Stretching zero-point energy of chloroacetonitrile

Consider the 5 bonds of chloroacetonitrile (SMILES N#CCCl), leaving out all other motion: 1 is C–Cl (1.801 Å, a = 1.68 Å⁻¹); 2 is C–C (1.459 Å, a = 1.86 Å⁻¹); 3 is C–N (1.158 Å, a = 2.15 Å⁻¹); 4 and 5 are C–H (1.099 Å, a = 1.95 Å⁻¹). With Δrᵢ a bond's extension and aᵢ its Morse parameter, let xᵢ = aᵢΔrᵢ ∈ ℝ, pᵢ = −i∂/∂xᵢ and yᵢ = 1 − exp(−xᵢ). Wilson's kinetic matrix and B3LYP/def2-SVP force constants, rounded and without couplings under 0.4%, give symmetric matrices g and f. In cm⁻¹, H = p·gp + y·fy, with

p·gp = 5.33p₁² + 9.72p₂² + 12.1p₃² + 68.9(p₄² + p₅²) − 3.3p₁p₂ − 2.8(p₁p₄ + p₁p₅) − 11p₂p₃ − 3.5(p₂p₄ + p₂p₅) − 3.4p₄p₅,
y·fy = 29100y₁² + 39100y₂² + 109000y₃² + 35500(y₄² + y₅²) + 5800y₁y₂ − 840y₁y₃ + 1200(y₁y₄ + y₁y₅ + y₂y₃) + 1600(y₂y₄ + y₂y₅) + 400y₄y₅.

Bound its lowest eigenvalue E. All claims are about this model, not about experiment.

Bounds, including any figure marked "at least", are rounded outwards (lower ones down, upper ones up); within lower bounds, ε and d·η/2 are rounded up, and the bonds' energies down. The percentages below come from the printed numbers.

Uncoupled, each bond would be a Morse oscillator with energy √(gᵢᵢfᵢᵢ) − gᵢᵢ/4, in all 392.499 + 614.054 + 1145.409 + 2·1546.728 = 5245.418. Since |2gᵢⱼpᵢpⱼ| ≤ ε(gᵢᵢpᵢ² + gⱼⱼpⱼ²) for ε = |gᵢⱼ|/√(gᵢᵢgⱼⱼ), and likewise for f, paying for the cross terms leaves the shares (0.622, 0.126, 0.492, 0.833, 0.833) of the gᵢᵢ and (0.868, 0.86, 0.982, 0.953, 0.953) of the fᵢᵢ. So E ≥ 288.54 + 202.62 + 796.77 + 2·1379.1 = 4046.13, and with one quantum in bond 2 the next level is at least 4449.55.

Completing a square with any vector field F(x) gives p·gp ≥ div F − F·g⁻¹F. Take F = N(y − η) for a matrix N with diagonal d, so that div F = Σdᵢ(1 − yᵢ), and put η = f⁻¹d/2. What remains is a quadratic form, and

E ≥ tr N − d·η/2 whenever f − Nᵀg⁻¹N ⪰ 0.

For N = diag(273.8, 295.4, 815.5, 1470.6, 1470.6) that matrix has the pivots 13700, 25700, 20300, 2340, 5.70, and E ≥ 4325.9 − 32.53. The choice N = √(gf) makes the matrix vanish. Its trace is half the sum of the harmonic frequencies 737.0, 1029.9, 2392.6, 3095.7, 3157.3, which before their rounding is at least 5206.30. It has d = (383.06, 569.36, 1127.98, 1562.95, 1562.95) and η = (0.00517, 0.00593, 0.00516, 0.0217, 0.0217), whose unrounded values give d·η/2 ≤ 39.46.

From above, take the product of exp(−bᵢ(1 − mᵢ)xᵢ + bᵢyᵢ), with b = (73.89, 63.42, 94.91, 22.7, 22.7) and means ⟨y⟩ = m = (0.0053, 0.00652, 0.00525, 0.0217, 0.0217). Its energy is 2603.37 (kinetic) + 2603.28 (variances) + 40.05 (m·fm). Ritz's method multiplies it by polynomials in y. Each distance below is to the best opposite bound, 5166.84 or 5167.05, relative to the anharmonic correction 39.46.

method | bound | distance | time
N diagonal | ≥ 4293.37 | 2210% | 30 ms
N on bonds that meet (19 entries) | ≥ 5144.1 | 58% | 30 ms
N full (25 entries) | ≥ 5166.84 | 0.53% | 10 ms
degree 0 (1 function) | ≤ 5246.7 | 202% | 30 ms
degree 2 (21 functions) | ≤ 5172.2 | 14% | 30 ms
degree 4 (126 functions) | ≤ 5167.43 | 1.5% | 40 ms
degree 6 (462 functions) | ≤ 5167.08 | 0.61% | 60 ms
degree 8 (1287 functions) | ≤ 5167.05 | 0.53% | 70 ms

Temple's inequality cannot start, since 4449.55 is 718 below the trial energy. So 5166.84 ≤ E ≤ 5167.05 for chloroacetonitrile, and the uncoupled value is too high by at least 78.

Forcing some entries of N to zero, and maximizing its trace again, shows what the 5 kinds of pair with the largest |NᵢⱼNⱼᵢ| are worth; the loss is the fall in the lower bound. Couplings are relative to the geometric mean of the diagonal, and the correlation of the y's is the Ritz state's.

pairs | bonds | in g | in f | correlation | loss
(2,3) | C–C, C–N | −0.507 | 0.009 | −0.265 | 440
(1,2) | C–Cl, C–C | −0.229 | 0.086 | −0.169 | 72
(4,5) | C–H, C–H | −0.025 | 0.006 | −0.015 | 30
(1,3) | C–Cl, C–N | 0 | −0.007 | −0.006 | 21
(2,4) (2,5) | C–C, C–H | −0.068 | 0.021 | −0.041 | 39

For other masses, recalculate the full N, and the Ritz value at degree 8 with b and m adapted to the new g. A deuteron on bond 4 makes g₄₄ = 37.12 and 4756.22 ≤ E ≤ 4756.44.

Gaps and ratios use the printed bounds unless stated. Intermediate decimals and uncertified values are each rounded from full precision. The final lower bound is that of the full N, kept to eight decimals.